Which types of cubic operator raise the lower bound

Example 1: the anion CH₂BO₂⁻ (SMILES OB1[CH-]O1) with its H5–O1–B–O4 dihedral at 150°, in the valence orbitals of 6-31G

The anion CH₂BO₂⁻ (SMILES OB1[CH-]O1, with its heavy atoms numbered from the left), turned about its O1–B bond so that the dihedral H5–O1–B–O4 is 150° (from 0°). Its nuclei are fixed at these points, in Å:
O1 0.129 −0.112 −1.548
B 0.113 −0.078 −0.138
C 0.653 0.033 1.231
O4 −0.896 0.242 0.717
H5 1.016 0.091 −1.847
H6 0.634 −0.935 1.797
We keep 22 electrons in 18 localized RHF/6-31G valence orbitals, freeze 8 core electrons and leave out everything beyond the span of the intrinsic atomic orbitals (built on a minimal ANO-RCC basis). Filled in Hartree–Fock: 1 = sp(O1), 2 = p(O1), 3 = σ(O1–B), 4 = σ(O1–H5), 5 = σ(B–C), 6 = σ(B–C–O4), 7 = π(B–O4), 8 = sp(C), 9 = σ(C–H6), 10 = sp(O4), 11 = p(O4). Empty: 12 = σ*(O1–B), 13 = σ*(O1–H5), 14 = p(B), 15 = σ*(B–C), 16 = σ*(B–O4), 17 = σ*(C–O4), 18 = σ*(C–H6).

H is the Hamiltonian in these orbitals, defined by its integrals rounded to doubles, and E₀ is its lowest singlet energy, in this finite basis and not the continuum. Energies are in millihartree, measured from the Hartree–Fock energy, rounded to −213.27841 hartree. Hartree–Fock means the solution that our iterations reach, which need not be the lowest. Bounds are proved, rounding errors included, and other numbers are only computed. The bounds are rounded outwards, and the windows between them come from the printed numbers, as do percentages. A solve can stop short of its optimum, usually by under 0.1 millihartree, so two solves of the same program can differ slightly.

A lower bound L comes from a semidefinite program that writes H − L as a sum of squares, plus terms that vanish at this electron number and spin. The P, Q and G conditions supply the squares O†O in which O is a sum of terms a_p a_q (P), of terms a†_p a†_q (Q), or of terms a†_p a_q and a constant (G). The T2′ condition supplies (C + u)†(C + u) + (C + v)(C + v)†, whose three-body parts cancel. Here C is a sum of cubic terms a†_p a_q a_r, and u and v are sums of single annihilators. We use the doublet part of T2′, in which C has spin ½ and is a sum of terms E_pq a_r, where E_pq = a†_p↑ a_q↑ + a†_p↓ a_q↓. The dual program minimizes the energy over one- and two-electron density matrices that give the vanishing terms a zero mean and no allowed square a negative one. No real state need have these relaxed density matrices. A square's mean is a quadratic form in its coefficients, so each condition says that this form's matrix has no negative eigenvalue. To write it, we normal-order the terms with respect to Hartree–Fock, and count distinct products of spin-orbital operators as orthonormal.

An upper bound comes from a trial state, for which we try two or more choices of orbitals and starting point, suggested by a rough solve with T2′, and keep the most promising. Apart from the bound, we compute the state's second-order perturbation correction, from a random sample of its terms if there are too many to sum.

A selected-CI trial state of about 1 million determinants in localized orbitals gives E₀ ≤ −184.7, and second-order perturbation theory would lower its energy by 0.29. P, Q and G give E₀ ≥ −240.9, so the window between the bounds is 56.2 wide.

The whole T2′ matrix has rows for 18³ = 5832 index triples pqr. It gives E₀ ≥ −187.3, a window of 2.6. We now build it up by type, with u and v ranging over all orbitals. We sort the orbitals into classes: c = 7, 14, 17 (most correlated, with an occupation in the trial state more than 0.04 from Hartree–Fock's); f = 1–6, 8–11 (other filled); e = 12, 13, 15, 16, 18 (other empty). A pattern such as e†ce stands for the terms a†_p a_q a_r with p in e, one of q and r in c and the other in e, and ∗ is any orbital. Each round tries adding each of several patterns, and keeps the one that gains most. We stop after 11 rounds, or sooner if we have 94% of the whole matrix's gain or fewer than three candidates.

Before trying a change, we find the lowest and the fifth-lowest eigenvalue of the enlarged T2′ matrix at the present relaxed density matrices, in thousandths. A negative eigenvalue is a violation, and any above −0.05 is shown as 0.

We consider the patterns with at most one ∗. A round's candidates are those that hold under 45% of all triples and would add something, counting as one any that would add the same triples. If that makes 20 or more, we cut them down to those that would add at least 10% to our triples, or at least 2% of all triples. If there are more than twelve candidates, we make a quick estimate of the lowest eigenvalue with each, and try the seven with the lowest estimates, and four others at random.

Round 1. We try 11 of the 33 candidates.
pattern | new triples | lowest eigenvalue | fifth
f†c∗ | 990 | −7.0 | −4.5
f†ff | 1000 | −4.9 | −2.0
f†f∗ | 2600 | −9.6 | −7.7
f†ee | 250 | −1.4 | 0
f†e∗ | 1550 | −12.2 | −5.5
e†ff | 500 | −3.3 | 0
e†fe | 500 | −3.9 | −2.7
e†f∗ | 1300 | −7.5 | −4.4
∗†cf | 1080 | −7.0 | −4.1
∗†ff | 1800 | −13.7 | −5.2
∗†fe | 1800 | −7.3 | −5.8
Gains (here and below, from the unrounded bounds), largest first: f†f∗ 10.5, f†e∗ 9.6, ∗†ff 7.6, ∗†fe 6.7, e†f∗ 3.8, f†c∗ 1.5, ∗†cf 1.2, e†fe 1.1, e†ff 0.45, f†ff 0.28, f†ee 0.15.
We add f†f∗, which makes 2600 triples and gives E₀ ≥ −230.3, a window of 45.6.

Round 2, with f†f∗. We try 11 of the 24 candidates.
pattern | new triples | lowest eigenvalue | fifth
c†c∗ | 297 | −8.8 | −5.9
c†f∗ | 780 | −8.4 | −5.5
f†c∗ | 390 | −9.1 | −3.5
f†e∗ | 550 | −13.8 | −5.6
e†fe | 500 | −3.9 | −2.7
e†f∗ | 1300 | −11.2 | −6.7
∗†cf | 480 | −6.2 | −4.2
∗†ce | 540 | −8.5 | −4.3
∗†ff | 800 | −12.1 | −7.0
∗†fe | 800 | −5.5 | −3.6
∗†ee | 450 | −8.8 | −4.9
Gains, largest first: e†f∗ 15.2, f†e∗ 11.9, ∗†ff 11.8, c†f∗ 10.2, ∗†ce 9.6, ∗†ee 8.1, ∗†fe 7.6, c†c∗ 6.9, f†c∗ 6.3, ∗†cf 5.5, e†fe 4.8.
We add e†f∗, which makes 3900 triples and gives E₀ ≥ −215.2, a window of 30.5.

Round 3, with f†f∗ and e†f∗. We try 11 of the 17 candidates.
pattern | new triples | lowest eigenvalue | fifth
c†c∗ | 297 | −9.8 | −5.0
c†ff | 300 | −3.8 | −2.2
c†fe | 300 | −2.2 | −1.4
c†f∗ | 780 | −9.3 | −4.4
f†c∗ | 390 | −5.5 | −2.5
f†ee | 250 | −1.5 | −0.6
f†e∗ | 550 | −5.1 | −2.6
e†c∗ | 195 | −5.0 | −2.9
e†e∗ | 275 | −4.9 | −2.6
∗†cc | 162 | −9.0 | −3.6
∗†ce | 540 | −7.1 | −3.5
Gains, largest first: c†f∗ 14.0, ∗†ce 9.9, c†c∗ 8.9, f†e∗ 7.8, ∗†cc 7.5, f†c∗ 7.2, e†c∗ 5.7, c†ff 5.6, e†e∗ 5.0, c†fe 2.5, f†ee 2.1.
We add c†f∗, which makes 4680 triples and gives E₀ ≥ −201.2, a window of 16.5.

Round 4, with f†f∗, e†f∗ and c†f∗. We try 11 of the 18 candidates.
pattern | new triples | lowest eigenvalue | fifth
c†cc | 27 | −6.5 | −1.2
c†c∗ | 117 | −7.1 | −2.4
f†c∗ | 390 | −3.3 | −1.1
f†ee | 250 | −1.1 | −0.5
e†cc | 45 | −3.7 | −0.5
e†c∗ | 195 | −4.3 | −1.4
e†ee | 125 | −1.9 | −0.6
e†e∗ | 275 | −3.0 | −1.2
∗†cc | 162 | −8.6 | −2.2
∗†ce | 540 | −4.9 | −2.0
∗†ee | 450 | −2.4 | −1.0
Gains, largest first: ∗†ce 6.8, ∗†cc 6.4, c†c∗ 5.5, f†c∗ 4.6, e†c∗ 4.4, e†e∗ 3.8, ∗†ee 3.8, c†cc 2.8, e†cc 2.0, e†ee 1.9, f†ee 1.7.
We add ∗†ce, which makes 5220 triples and gives E₀ ≥ −194.4, a window of 9.7.

Round 5, with f†f∗, e†f∗, c†f∗ and ∗†ce.
pattern | new triples | lowest eigenvalue | fifth
c†cc | 27 | −4.1 | −0.5
c†ee | 75 | −0.4 | −0.1
f†cc | 90 | −1.8 | −0.5
f†ee | 250 | −0.9 | −0.3
e†cc | 45 | −1.1 | −0.3
e†ee | 125 | −0.6 | −0.2
∗†cc | 162 | −4.9 | −1.5
∗†ee | 450 | −1.1 | −0.6
Gains, largest first: ∗†cc 4.0, ∗†ee 3.0, f†ee 1.9, c†cc 1.8, f†cc 1.8, e†cc 0.82, e†ee 0.60, c†ee 0.27.
We add ∗†cc, which makes 5382 triples and gives E₀ ≥ −190.4, a window of 5.7.

So 92% of the triples gain 50.5 of the possible 53.6, or 94%.

Example 2: glyoxylic acid with the three bonds at C2 each 40° out of plane, in the valence orbitals of 6-31G

The definitions and methods carry over from above, with every symbol now referring to this example.

Glyoxylic acid (C₂H₂O₃, SMILES O=CC(=O)O, with its heavy atoms numbered from the left), with the three bonds at C2 each 40° out of plane. Its nuclei are fixed at these points, in Å:
O1 0.105 0.13 1.437
C2 0.89 −0.475 0.773
C3 −0.005 −0.099 −0.411
O4 −0.406 −0.911 −1.202
O5 −0.276 1.195 −0.455
H6 0.142 −1.287 0.799
H7 −0.844 1.418 −1.211
We keep 28 electrons in 22 localized RHF/6-31G valence orbitals, freeze 10 core electrons and leave out everything beyond the span of the intrinsic atomic orbitals (built on a minimal ANO-RCC basis). Filled in Hartree–Fock: 1 = sp(O1), 2 = p(O1), 3 = σ(O1–C2), 4 = π(O1–C2), 5 = σ(C2–C3), 6 = σ(C2–H6), 7 = σ(C3–O4), 8 = π(C3–O4), 9 = σ(C3–O5), 10 = sp(O4), 11 = p(O4), 12 = sp(O5), 13 = p(O5), 14 = σ(O5–H7). Empty: 15 = σ*(O1–C2), 16 = π*(O1–C2), 17 = σ*(C2–C3), 18 = σ*(C2–H6), 19 = σ*(C3–O4), 20 = π*(C3–O4), 21 = σ*(C3–O5), 22 = σ*(O5–H7).

Energies are in millihartree, measured from the Hartree–Fock energy, rounded to −301.04815 hartree.

A selected-CI trial state of about 1.9 million determinants in localized orbitals gives E₀ ≤ −296.8, and second-order perturbation theory would lower its energy by 1.1. P, Q and G give E₀ ≥ −393.4, so the window between the bounds is 96.6 wide.

The whole T2′ matrix has rows for 22³ = 10648 index triples pqr. It gives E₀ ≥ −302.3, a window of 5.5. We now build it up by type, with u and v ranging over all orbitals. We sort the orbitals into classes: n = 1, 2, 10–13 (filled, on one atom); f = 3–9, 14 (other filled); e = 15–22 (empty). A pattern such as e†ne stands for the terms a†_p a_q a_r with p in e, one of q and r in n and the other in e, and ∗ is any orbital. Each round tries adding each of several patterns, and keeps the one that gains most per new triple.

We consider the patterns with at most one ∗. If there are more than twelve candidates, we make a quick estimate of the lowest eigenvalue with each, and try the seven with the lowest ratio of that to (new triples)^0.6, and four others at random.

Round 1. We try 11 of the 33 candidates.
pattern | new triples | lowest eigenvalue | fifth
n†ee | 384 | 0 | 0
f†nf | 768 | −0.1 | 0
f†ee | 512 | −15.8 | −2.6
f†e∗ | 2304 | −20.6 | −12.2
e†nf | 768 | 0 | 0
e†ne | 768 | −3.3 | −1.2
e†ff | 512 | −11.0 | 0
e†fe | 1024 | −10.1 | −6.6
e†f∗ | 2304 | −29.4 | −13.3
∗†ff | 1408 | −13.1 | −4.4
∗†ee | 1408 | −27.7 | −8.2
Gains (here and below, from the unrounded bounds), largest first: e†f∗ 24.8, ∗†ee 23.1, f†e∗ 22.9, e†fe 6.3, f†ee 5.6, ∗†ff 3.8, e†ff 2.5, e†ne 0.12, n†ee 0.01, f†nf 0.01, e†nf 0.01.
We add ∗†ee, which makes 1408 triples and gives E₀ ≥ −370.4, a window of 73.6.

Round 2, with ∗†ee. We try 11 of the 29 candidates.
pattern | new triples | lowest eigenvalue | fifth
n†ne | 576 | −11.3 | −2.8
f†ne | 768 | −9.8 | −4.0
f†n∗ | 1824 | −12.4 | −6.1
f†ff | 512 | −7.7 | −5.0
f†fe | 1024 | −13.8 | −10.3
f†e∗ | 1792 | −17.5 | −12.5
e†nn | 288 | −1.2 | −0.2
e†ff | 512 | −11.2 | −5.6
e†fe | 1024 | −13.2 | −10.0
e†f∗ | 2304 | −23.4 | −13.6
∗†fe | 2816 | −23.0 | −17.1
Gains, largest first: ∗†fe 32.5, e†f∗ 29.5, f†e∗ 27.9, f†fe 16.3, e†fe 14.0, f†n∗ 7.4, n†ne 5.7, f†ne 4.7, e†ff 4.4, f†ff 3.6, e†nn 0.13.
We add f†fe, which makes 2432 triples and gives E₀ ≥ −354.0, a window of 57.2.

Round 3, with ∗†ee and f†fe. We try 11 of the 27 candidates.
pattern | new triples | lowest eigenvalue | fifth
n†ne | 576 | −6.6 | −3.1
n†ff | 384 | −2.8 | −1.1
n†e∗ | 1344 | −8.6 | −5.6
f†ne | 768 | −8.5 | −3.6
f†ff | 512 | −6.2 | −3.3
e†nf | 768 | −8.0 | −2.0
e†n∗ | 1824 | −14.7 | −5.0
e†ff | 512 | −7.8 | −3.6
e†f∗ | 2304 | −19.6 | −8.8
∗†ne | 2112 | −12.1 | −7.6
∗†ff | 1408 | −9.0 | −6.7
Gains, largest first: e†f∗ 25.7, ∗†ne 20.8, e†n∗ 20.4, n†e∗ 16.4, f†ne 11.6, n†ne 9.6, ∗†ff 9.3, e†nf 8.4, e†ff 5.9, f†ff 2.5, n†ff 1.4.
We add n†ne, which makes 3008 triples and gives E₀ ≥ −344.4, a window of 47.6.

Round 4, with ∗†ee, f†fe and n†ne. We try 11 of the 25 candidates.
pattern | new triples | lowest eigenvalue | fifth
n†nn | 216 | −1.2 | −0.5
n†nf | 576 | −6.9 | −2.4
n†n∗ | 792 | −7.6 | −2.7
f†nn | 288 | −0.8 | −0.5
f†ff | 512 | −6.2 | −3.6
f†f∗ | 1280 | −8.5 | −6.1
e†n∗ | 1824 | −14.4 | −4.1
e†ff | 512 | −9.5 | −4.3
e†f∗ | 2304 | −19.4 | −8.9
∗†nf | 2112 | −10.0 | −6.5
∗†ff | 1408 | −10.5 | −7.9
Gains, largest first: e†f∗ 25.2, e†n∗ 15.7, ∗†nf 12.0, ∗†ff 11.6, e†ff 8.1, f†f∗ 6.3, n†n∗ 5.2, n†nf 4.3, f†ff 2.7, n†nn 0.77, f†nn 0.53.
We add e†ff, which makes 3520 triples and gives E₀ ≥ −336.3, a window of 39.5.

Round 5, with ∗†ee, f†fe, n†ne and e†ff. We try 11 of the 24 candidates.
pattern | new triples | lowest eigenvalue | fifth
n†nf | 576 | −5.2 | −1.8
n†n∗ | 792 | −6.1 | −2.4
f†nn | 288 | −0.7 | −0.4
f†ne | 768 | −6.8 | −3.1
f†ff | 512 | −3.7 | −2.0
e†nf | 768 | −9.5 | −3.2
e†n∗ | 1824 | −17.6 | −5.3
e†f∗ | 1792 | −12.6 | −5.4
e†e∗ | 1792 | −8.3 | −5.5
∗†nf | 2112 | −11.1 | −6.0
∗†fe | 1792 | −7.8 | −5.3
Gains, largest first: e†n∗ 18.6, e†f∗ 17.1, ∗†nf 14.6, ∗†fe 13.9, e†e∗ 11.9, e†nf 9.5, f†ne 8.3, n†n∗ 4.9, n†nf 3.9, f†ff 2.6, f†nn 0.54.
We add e†nf, which makes 4288 triples and gives E₀ ≥ −326.7, a window of 29.9.

Round 6, with ∗†ee, f†fe, n†ne, e†ff and e†nf. We try 11 of the 22 candidates.
pattern | new triples | lowest eigenvalue | fifth
n†nf | 576 | −5.2 | −1.7
n†n∗ | 792 | −5.9 | −2.0
n†ff | 384 | −2.0 | −0.9
n†f∗ | 1728 | −6.6 | −4.0
f†ne | 768 | −5.0 | −2.6
e†nn | 288 | −5.2 | −1.3
e†n∗ | 1056 | −9.3 | −2.5
e†e∗ | 1792 | −9.5 | −4.1
∗†nn | 792 | −6.4 | −2.0
∗†ne | 1536 | −8.4 | −4.0
∗†fe | 1792 | −7.9 | −4.6
Gains, largest first: ∗†fe 11.5, e†e∗ 10.2, e†n∗ 9.1, n†f∗ 8.8, ∗†ne 8.5, ∗†nn 6.6, f†ne 5.5, e†nn 5.3, n†n∗ 4.7, n†nf 3.4, n†ff 1.3.
We add e†nn, which makes 4576 triples and gives E₀ ≥ −321.5, a window of 24.7.

Round 7, with ∗†ee, f†fe, n†ne, e†ff, e†nf and e†nn. We try 11 of the 20 candidates.
pattern | new triples | lowest eigenvalue | fifth
n†nf | 576 | −5.0 | −1.4
n†n∗ | 792 | −5.7 | −1.5
n†fe | 768 | −4.3 | −2.1
f†nn | 288 | −0.9 | −0.3
f†ne | 768 | −4.5 | −2.6
e†ne | 768 | −5.7 | −1.5
e†fe | 1024 | −5.5 | −2.6
e†e∗ | 1792 | −9.8 | −4.0
∗†nf | 1344 | −6.7 | −2.8
∗†ne | 1536 | −8.4 | −3.9
∗†ff | 896 | −4.5 | −2.5
Gains, largest first: e†e∗ 9.6, e†fe 7.2, ∗†ne 6.9, ∗†nf 4.7, n†fe 4.2, n†n∗ 4.1, f†ne 3.9, e†ne 3.8, n†nf 3.0, ∗†ff 3.0, f†nn 0.64.
We add e†fe, which makes 5600 triples and gives E₀ ≥ −314.2, a window of 17.4.

Round 8, with ∗†ee, f†fe, n†ne, e†ff, e†nf, e†nn and e†fe. We try 11 of the 17 candidates.
pattern | new triples | lowest eigenvalue | fifth
n†nf | 576 | −3.2 | −0.9
n†n∗ | 792 | −3.7 | −1.1
n†ff | 384 | −1.2 | −0.7
n†fe | 768 | −2.2 | −1.1
n†f∗ | 1728 | −4.3 | −2.1
f†ff | 512 | −2.0 | −1.0
f†f∗ | 1280 | −4.0 | −1.8
∗†nn | 504 | −1.1 | −0.5
∗†nf | 1344 | −4.1 | −1.7
∗†ne | 1536 | −3.3 | −1.9
∗†ff | 896 | −3.0 | −1.8
Gains, largest first: n†f∗ 5.7, ∗†ne 4.5, f†f∗ 4.3, ∗†nf 3.6, ∗†ff 3.4, n†fe 3.1, n†n∗ 2.9, f†ff 2.6, n†nf 2.0, ∗†nn 1.3, n†ff 1.0.
We add f†ff, which makes 6112 triples and gives E₀ ≥ −311.6, a window of 14.8.

Round 9, with ∗†ee, f†fe, n†ne, e†ff, e†nf, e†nn, e†fe and f†ff. We try 11 of the 14 candidates.
pattern | new triples | lowest eigenvalue | fifth
n†nn | 216 | −0.9 | −0.3
n†nf | 576 | −1.1 | −0.5
n†n∗ | 792 | −1.8 | −0.8
n†fe | 768 | −1.9 | −0.8
n†f∗ | 1728 | −2.8 | −1.7
f†ne | 768 | −2.3 | −1.3
f†n∗ | 1824 | −2.7 | −1.8
e†ne | 768 | −1.8 | −0.8
∗†nn | 504 | −1.1 | −0.5
∗†nf | 1344 | −2.0 | −1.1
∗†ne | 1536 | −2.9 | −1.9
Gains, largest first: n†f∗ 5.1, f†n∗ 4.4, ∗†ne 4.1, ∗†nf 3.2, n†fe 2.8, n†n∗ 2.5, f†ne 2.4, e†ne 2.1, n†nf 1.6, ∗†nn 1.4, n†nn 1.0.
We add n†nn, which makes 6328 triples and gives E₀ ≥ −310.6, a window of 13.8.

Round 10, with ∗†ee, f†fe, n†ne, e†ff, e†nf, e†nn, e†fe, f†ff and n†nn.
pattern | new triples | lowest eigenvalue | fifth
n†nf | 576 | −0.9 | −0.4
n†ff | 384 | −1.0 | −0.6
n†fe | 768 | −1.7 | −0.8
n†f∗ | 1728 | −2.6 | −1.6
f†nn | 288 | −0.4 | −0.1
f†nf | 768 | −1.1 | −0.5
f†ne | 768 | −2.3 | −1.2
f†n∗ | 1824 | −2.5 | −1.6
e†ne | 768 | −1.4 | −0.6
∗†nf | 1344 | −1.7 | −0.9
∗†ne | 1536 | −2.6 | −1.7
Gains, largest first: n†f∗ 4.8, f†n∗ 4.1, ∗†ne 3.6, ∗†nf 3.1, n†fe 2.6, f†ne 2.2, e†ne 1.8, f†nf 1.7, n†nf 1.5, n†ff 0.80, f†nn 0.40.
We add n†fe, which makes 7096 triples and gives E₀ ≥ −308.0, a window of 11.2.

Round 11, with ∗†ee, f†fe, n†ne, e†ff, e†nf, e†nn, e†fe, f†ff, n†nn and n†fe.
pattern | new triples | lowest eigenvalue | fifth
n†nf | 576 | −0.9 | −0.5
n†ff | 384 | −1.1 | −0.6
n†f∗ | 960 | −1.6 | −0.9
f†nn | 288 | −0.2 | −0.1
f†nf | 768 | −0.6 | −0.3
f†ne | 768 | −2.3 | −1.1
f†n∗ | 1824 | −2.5 | −1.2
e†ne | 768 | −1.3 | −0.4
∗†nf | 1344 | −1.2 | −0.6
∗†ne | 1536 | −2.5 | −1.4
Gains, largest first: f†n∗ 3.0, ∗†ne 3.0, ∗†nf 2.3, n†f∗ 2.2, f†ne 1.7, e†ne 1.5, n†nf 1.4, f†nf 1.2, n†ff 0.87, f†nn 0.26.
We add n†nf, which makes 7672 triples and gives E₀ ≥ −306.7, a window of 9.9.

So 72% of the triples gain 86.7 of the possible 91.1, or 95%.